Where Temple's bound loses for ¹A₁, ³A₁ and ³E in LiH₅⁶⁺ (centred trigonal bipyramid, R = 1.5 bohr)

Two electrons move in the continuum around fixed nuclei: Li and H(2) are the poles of a trigonal bipyramid and H(3), H(4) and H(5) its equator, all at a distance R from H(1) at its centre, where R = 1.5. In atomic units Ĥ = h₁ + h₂ + 1/r₁₂, with h = −∇²/2 − 1/r_H(1) − 3/r_Li − 1/r_H(2) − 1/r_H(3) − 1/r_H(4) − 1/r_H(5). Energies omit the nuclear repulsion, 4·1/1.5 + 3/1.5 + 3·1/2.1213 + 3·3/2.1213 + 3·1/2.5981 + 3/3 ≈ 12.478. The point group is C3v, with H(1) at (0, 0, −0.38), Li at (0, 0, 1.13), H(2) at (0, 0, −1.88) and H(3) at (1.50, 0, −0.38) and the others placed by symmetry. In each of the sectors ¹A₁ (totally symmetric), ³A₁ and ³E (transforming like x), the levels are E₀ ≤ E₁ ≤ …, with each multiplet counted once. How is a trial function's residual spread over kinetic energy, and what does weighting it gain?

Bounds are rounded outwards (lower ones and ρ down, upper ones up), and gaps and percentages come from the printed numbers. Gaps, w and w·m are rounded up, and shares of ‖r‖² down.

Certified lower bounds on the levels of h include −6.951 (1a₁), −4.736 (2a₁), −3.755 (1e), −3.347 (3a₁), −3.078 (4a₁), −2.905 (2e) and −2.579 (3e). Their sums bound the levels of Ĥ, as the repulsion is positive. Bazley's projection, 1/r₁₂ ≥ (Q r₁₂ Q)⁻¹ with Q spanned by the pairs of 22 orbitals, restores part of it:

sector | some low configurations without repulsion | Bazley's E₀ ≥ | Bazley's E₁ ≥
¹A₁ | (1a₁)² −13.902, 1a₁ 2a₁ −11.687, 1a₁ 3a₁ −10.298 | −12.387 | −10.969
³A₁ | 1a₁ 2a₁ −11.687, 1a₁ 3a₁ −10.298, 1a₁ 4a₁ −10.029 | −11.079 | −9.817
³E | 1a₁ 1e −10.706, 1a₁ 2e −9.856, 1a₁ 3e −9.530 | −10.127 | −9.256

For a normalized ψ of K symmetrized correlated Gaussians, λ = ⟨Ĥ⟩ is an upper bound and r = (Ĥ − λ)ψ is the residual. If λ < ρ ≤ E₁, then (Ĥ − E₀)(Ĥ − ρ) ≥ 0, which gives Temple's E₀ ≥ λ − ‖r‖²/(ρ − λ). Even with half its kinetic energy, h is certified to stay above −13.9. So with T the electrons' kinetic energy and any s > 0, Ĥ + c ≥ (T + s)/2 for c = 27.8 + s/2. Dividing the product by Ĥ + c discounts the residual's short wavelengths, and gives the weighted bound E₀ ≥ λ − μ(ρ + c)/(ρ − λ) for a certified μ ≥ 2⟨r|(T + s)⁻¹|r⟩. Both norms are rounded up far enough to cover the rounding of λ.

Both norms come from m(t) = ⟨r|exp(−tT)|r⟩, in which kinetic energies above about 1/t are damped: ‖r‖² = m(0), and μ must be at least 2∫exp(−st)m(t)dt over t > 0. That integrand is convex, so trapezoids overestimate it, and any μ ≥ Σ w·m will do. The weight w is exp(−st) times the lengths of the intervals beside t, with 2/s for the unbounded one. Each sector's first table has m for several bases, and that sum for the largest, all rounded up. Its second compares some smaller bases' gaps with their error, estimated by the height δ of their λ above the best one.

¹A₁ has ρ = −10.969, s = 5 and c = 30.3:

t | m, K = 8 | m, K = 32 | m, K = 128 | w | w·m
0 | 14.2 | 3.20 | 0.508 | 5.00×10⁻⁶ | 2.54×10⁻⁶
5×10⁻⁶ | not computed | not computed | 0.0241 | 2.00×10⁻⁵ | 4.82×10⁻⁷
2×10⁻⁵ | not computed | 0.654 | 0.0101 | 9.50×10⁻⁵ | 9.60×10⁻⁷
0.0001 | 6.58 | 0.253 | 0.00325 | 0.000480 | 1.56×10⁻⁶
0.0005 | 2.67 | 0.101 | 0.000989 | 0.00190 | 1.88×10⁻⁶
0.002 | 0.987 | 0.0366 | 0.000343 | 0.00941 | 3.23×10⁻⁶
0.01 | 0.261 | 0.00889 | 9.01×10⁻⁵ | 0.0457 | 4.12×10⁻⁶
0.05 | 0.0524 | 0.00189 | 1.73×10⁻⁵ | 0.148 | 2.57×10⁻⁶
0.2 | 0.0104 | 0.000302 | 2.16×10⁻⁶ | 0.203 | 4.39×10⁻⁷

The sum is at most 1.78×10⁻⁵. With μ = 1.78×10⁻⁵ and λ = −12.245755 the gap is 1.78×10⁻⁵·19.331/1.276755 ≤ 0.000270, against Temple's 0.508/1.276755 ≤ 0.398. So E₀ ∈ [−12.246025, −12.245755].

K | λ | δ | ‖r‖² | μ | Temple gap/δ | weighted gap/δ
1 | −11.428 | 0.818 | 38.3 | 1.34 | 102 | 69
2 | −12.008 | 0.238 | 34.9 | 0.424 | 141 | 33
4 | −12.171 | 0.0748 | 23.3 | 0.136 | 259 | 29
8 | −12.224 | 0.0218 | 14.2 | 0.0408 | 519 | 29

³A₁ has ρ = −9.817, s = 10 and c = 32.8:

t | m, K = 8 | m, K = 32 | m, K = 128 | w | w·m
0 | 12.0 | 2.88 | 0.720 | 5.00×10⁻⁶ | 3.60×10⁻⁶
5×10⁻⁶ | not computed | not computed | 0.0793 | 2.00×10⁻⁵ | 1.59×10⁻⁶
2×10⁻⁵ | not computed | not computed | 0.0374 | 9.50×10⁻⁵ | 3.56×10⁻⁶
0.0001 | not computed | 0.420 | 0.0109 | 0.000480 | 5.24×10⁻⁶
0.0005 | 2.84 | 0.230 | 0.00276 | 0.00190 | 5.25×10⁻⁶
0.002 | 0.936 | 0.0916 | 0.000910 | 0.00932 | 8.49×10⁻⁶
0.01 | 0.364 | 0.0208 | 0.000251 | 0.0435 | 1.10×10⁻⁵
0.05 | 0.0904 | 0.00389 | 4.95×10⁻⁵ | 0.116 | 5.75×10⁻⁶
0.2 | 0.0184 | 0.000578 | 6.09×10⁻⁶ | 0.0474 | 2.89×10⁻⁷

The sum is at most 4.48×10⁻⁵. With μ = 4.48×10⁻⁵ and λ = −11.069986 the gap is 4.48×10⁻⁵·22.983/1.252986 ≤ 0.000822, against Temple's 0.720/1.252986 ≤ 0.575. So E₀ ∈ [−11.070808, −11.069986].

K | λ | δ | ‖r‖² | μ | Temple gap/δ | weighted gap/δ
1 | −10.301 | 0.769 | 25.6 | 0.970 | 69 | 60
2 | −10.850 | 0.220 | 24.7 | 0.317 | 109 | 32
4 | −10.988 | 0.0820 | 17.5 | 0.104 | 182 | 25
8 | −11.036 | 0.0340 | 12.0 | 0.0474 | 290 | 26

³E has ρ = −9.256, s = 10 and c = 32.8:

t | m, K = 8 | m, K = 32 | m, K = 128 | w | w·m
0 | 11.7 | 2.75 | 0.627 | 2.00×10⁻⁵ | 1.26×10⁻⁵
2×10⁻⁵ | not computed | not computed | 0.0341 | 0.000100 | 3.41×10⁻⁶
0.0001 | not computed | 0.268 | 0.0125 | 0.000480 | 6.00×10⁻⁶
0.0005 | 2.96 | 0.123 | 0.00436 | 0.00190 | 8.29×10⁻⁶
0.002 | 0.879 | 0.0481 | 0.00168 | 0.00932 | 1.57×10⁻⁵
0.01 | 0.298 | 0.0151 | 0.000553 | 0.0435 | 2.41×10⁻⁵
0.05 | 0.0702 | 0.00377 | 0.000132 | 0.116 | 1.54×10⁻⁵
0.2 | 0.0163 | 0.000674 | 2.17×10⁻⁵ | 0.0474 | 1.03×10⁻⁶

The sum is at most 8.66×10⁻⁵. With μ = 8.66×10⁻⁵ and λ = −10.11703 the gap is 8.66×10⁻⁵·23.544/0.86103 ≤ 0.00237, against Temple's 0.627/0.86103 ≤ 0.729. So E₀ ∈ [−10.11940, −10.11703].

K | λ | δ | ‖r‖² | μ | Temple gap/δ | weighted gap/δ
1 | −9.350 | 0.767 | 23.4 | 0.923 | 325 | 301
2 | −9.906 | 0.211 | 23.3 | 0.312 | 170 | 54
4 | −10.046 | 0.0710 | 16.8 | 0.0942 | 300 | 40
8 | −10.091 | 0.0260 | 11.7 | 0.0417 | 539 | 45

At most 2.72 m(t) of ‖r‖² can lie at kinetic energies T < 1/t, so the rest lies higher. That share is shown for the largest basis, using a lower bound on its ‖r‖². The table also gives the factors by which the error and the two norms fall as K grows, and the enclosure's width relative to the ionization energy (the ion's ground energy, from a separate trial function, less this level's upper bound: −6.950 + 12.245 = 5.295 for ¹A₁, −6.950 + 11.069 = 4.119 for ³A₁, −6.950 + 10.117 = 3.167 for ³E).

sector | share of ‖r‖² | K | δ falls by | μ by | ‖r‖² by | width | seconds for the largest basis
¹A₁ | 1 − 2.72·0.0241/0.507 ≥ 87% at T > 200000 | 2 → 8 | 11 | 10 | 2.5 | 0.0051% | 96
³A₁ | 1 − 2.72·0.0793/0.719 ≥ 70% at T > 200000 | 2 → 8 | 6.5 | 6.7 | 2.1 | 0.020% | 100
³E | 1 − 2.72·0.0341/0.626 ≥ 85% at T > 50000 | 2 → 8 | 8.1 | 7.5 | 2.0 | 0.075% | 94